Critical couplings of the tail 1/r³ with interior 5/2 − 3r²/2 in four dimensions, from Birman–Schwinger traces

In the continuum in four dimensions, H = −∇² − g v(r) (ħ = 1, mass ½), with v(r) = 5/2 − 3r²/2 for r < 1 and v(r) = 1/r³ beyond. Bound states with ℓ = 0 appear at couplings g₁ < g₂ < …. Bound the first two from the sums Tₙ = Σⱼ gⱼ⁻ⁿ, then repeat for ℓ = 1 and for ℓ = 2.

Bounds are rounded outwards (lower ones down, upper ones up). Percentages come from the printed numbers.

At zero energy and r < 1 the radial function is f, with f″ + 3f′/r = −g v f and f(0) = 1, and for r > 1 the decaying radial function is h/r², with h″ − h′/r = −g v h and h(∞) = 1. They match when the Jost function D(g) = f h + (f′h − f h′)/2, at r = 1, vanishes. In f = Σ(−g)ⁿfₙ and h = Σ(−g)ⁿhₙ, each order multiplies by v and then turns r^p into r^(p+2)/((p + 2)(p + 4)) inside, and r^(−p) into r^(2−p)/((p − 2)p) outside. With D = Σ(−g)ⁿdₙ:

f₁ = 5r²/16 − r⁴/16 and h₁ = 1/(3r), so at r = 1, f₁ = 1/4, f₁′ = 3/8, h₁′ = −1/3
d₁ = 7/16 + 1/2 = 15/16 = 0.9375
f₂ = 25r⁴/768 − 5r⁶/384 + 3r⁸/2560 and h₂ = 1/(24r²), so at r = 1, f₂ = 53/2560, f₂′ = 59/960, h₂′ = −1/12
d₂ = 79/1536 + 3/16 + 1/12 = 165/512 ≈ 0.3222656
f₃ = 125r⁶/73728 − 25r⁸/24576 + 23r¹⁰/122880 − 3r¹²/286720 and h₃ = 1/(360r³), so at r = 1, f₃ = 1103/1290240, f₃′ = 271/71680, h₃′ = −1/120
d₃ = 253/92160 + 949/46080 + 11/384 + 1/144 = 5431/92160 ≈ 0.05893012
d₄ = 1560805/231211008, d₅ ≈ 0.0005320963, d₆ ≈ 0.00003069063

Decimals are shown rounded, and later steps use unrounded values. D is the determinant Π(1 − g/gⱼ) of a positive kernel, so T₁ = d₁, T₂ = d₁T₁ − 2d₂, and so on by Newton's identities:

T₂ = 225/256 − 165/256 = 15/64 = 0.234375
T₃ = 225/1024 − 2475/8192 + 5431/30720 = 11599/122880 ≈ 0.09439290
T₄ = 11599/131072 − 2475/32768 + 5431/98304 − 1560805/57802752 = 1190941/28901376 ≈ 0.04120707
T₅ ≈ 0.01835561, T₆ ≈ 0.008223884

Positivity means Tₙ^(−1/n) < g₁ < Tₙ₋₁/Tₙ. By Bonferroni's inequalities, the first zero of D cut off at order n is a lower bound for odd n and an upper one for even n. A validated node count gives 2.226249 < g₁ < 2.226250, and brackets give each printed bound's relative error, from the middle of that interval.

n | Tₙ^(−1/n) | Tₙ₋₁/Tₙ | zero at order n
1 | 1.06 (52%) | none | 1.06 (52%)
2 | 2.06 (7.5%) | 4.00 (80%) | none
3 | 2.196 (1.4%) | 2.49 (12%) | 1.83 (18%)
4 | 2.2195 (0.30%) | 2.291 (2.9%) | none
5 | 2.2245 (0.079%) | 2.245 (0.84%) | 2.203 (1.0%)
6 | 2.22580 (0.020%) | 2.2320 (0.26%) | 2.2288 (0.11%)

Four traces also define a 2×2 Ritz problem, (T₁ − gT₂)(T₃ − gT₄) = (T₂ − gT₃)², or g² − 22.07325g + 44.87540 = 0. Its roots G₁ ≈ 2.26555 and G₂ ≈ 19.808 give g₁ ≤ 2.266, 1.6 times closer than T₃/T₄, and g₂ ≤ 19.9. Taking G₂⁻⁴ ≈ 6.50×10⁻⁶ out of T₄ raises that trace's bound from 2.219509 to g₁ ≥ 2.219597, which removes 1.3% of its error. Taking G₁⁻² ≈ 0.19483 out of T₂ gives g₂ ≥ 5.02, which is 27% below the node count's g₂ ≈ 6.8599.

For ℓ = 1, the divisors are (p + 2)(p + 6) and (p − 2)(p + 2), and D = f h + (f′h − f h′)/4:
f₁ = 5r²/24 − 3r⁴/64 and h₁ = 1/(5r), so at r = 1, f₁ = 31/192, f₁′ = 11/48, h₁′ = −1/5
d₁ = 7/32 + 1/4 = 15/32 = 0.46875
f₂ = 25r⁴/1536 − 11r⁶/1536 + 3r⁸/4096 and h₂ = 1/(60r²), so at r = 1, f₂ = 121/12288, f₂′ = 43/1536, h₂′ = −1/30
d₂ = 69/4096 + 199/3840 + 1/40 = 1151/12288 ≈ 0.09366862
f₃ = 25r⁶/36864 − 65r⁸/147456 + 103r¹⁰/1146880 − 3r¹²/524288 and h₃ = 1/(1260r³), so at r = 1, f₃ = 53087/165150720, f₃′ = 11329/8257536, h₃′ = −1/420
d₃ = 3919/5898240 + 949/245760 + 23/4608 + 1/720 = 64327/5898240 ≈ 0.01090613
d₄ ≈ 0.0008470258
T₂ = 225/1024 − 1151/6144 = 199/6144 ≈ 0.03238932
T₃ = 995/65536 − 5755/131072 + 64327/1966080 = 1963/491520 ≈ 0.003993734
T₄ = 1963/1048576 − 229049/75497472 + 64327/12582912 − 25067737/7398752256 ≈ 0.0005623468
Then g² − 59.29257g + 363.4935 = 0, so 6.494 ≤ g₁ ≤ 6.95 and, from T₃, 9.9 ≤ g₂ ≤ 52.4.

For ℓ = 2, the divisors are (p + 2)(p + 8) and (p − 2)(p + 4), and D = f h + (f′h − f h′)/6:
f₁ = 5r²/32 − 3r⁴/80 and h₁ = 1/(7r), so at r = 1, f₁ = 19/160, f₁′ = 13/80, h₁′ = −1/7
d₁ = 7/48 + 1/6 = 5/16 = 0.3125
f₂ = 5r⁴/512 − 7r⁶/1536 + 9r⁸/17920 and h₂ = 1/(112r²), so at r = 1, f₂ = 307/53760, f₂′ = 141/8960, h₂′ = −1/56
d₂ = 1/120 + 53/2240 + 1/84 = 59/1344 ≈ 0.04389881
f₃ = 25r⁶/73728 − 5r⁸/21504 + 29r¹⁰/573440 − r¹²/286720 and h₃ = 1/(3024r³), so at r = 1, f₃ = 793/5160960, f₃′ = 183/286720, h₃′ = −1/1008
d₃ = 671/2580480 + 599/451584 + 89/53760 + 1/2016 = 22507/6021120 ≈ 0.003738009
d₄ = 151897/693633024
T₂ = 25/256 − 59/672 = 53/5376 ≈ 0.009858631
T₃ = 265/86016 − 295/21504 + 22507/2007040 = 1157/2007040 ≈ 0.0005764708
T₄ = 1157/6422528 − 3127/7225344 + 22507/19267584 − 151897/173408256 = 6857/173408256 ≈ 0.00003954252
Then g² − 116.0332g + 1442.273 = 0, so 12.61 ≤ g₁ ≤ 14.2 and, from T₃, 16.4 ≤ g₂ ≤ 101.9.

In these two cases node counts give g₁ ≈ 6.5833 and 12.971, and g₂ ≈ 14.156 and 23.609, so g₂/g₁ goes from 3.08 to 2.15 and 1.82. Bargmann's 1/T₁ now falls short of g₁ by 68% and 75%, and T₂^(−1/2) by 16% and 22%. These intervals don't order the second ℓ = 0 level and the first ℓ = 2 level, which the node count puts at g ≈ 6.8599 and 12.971.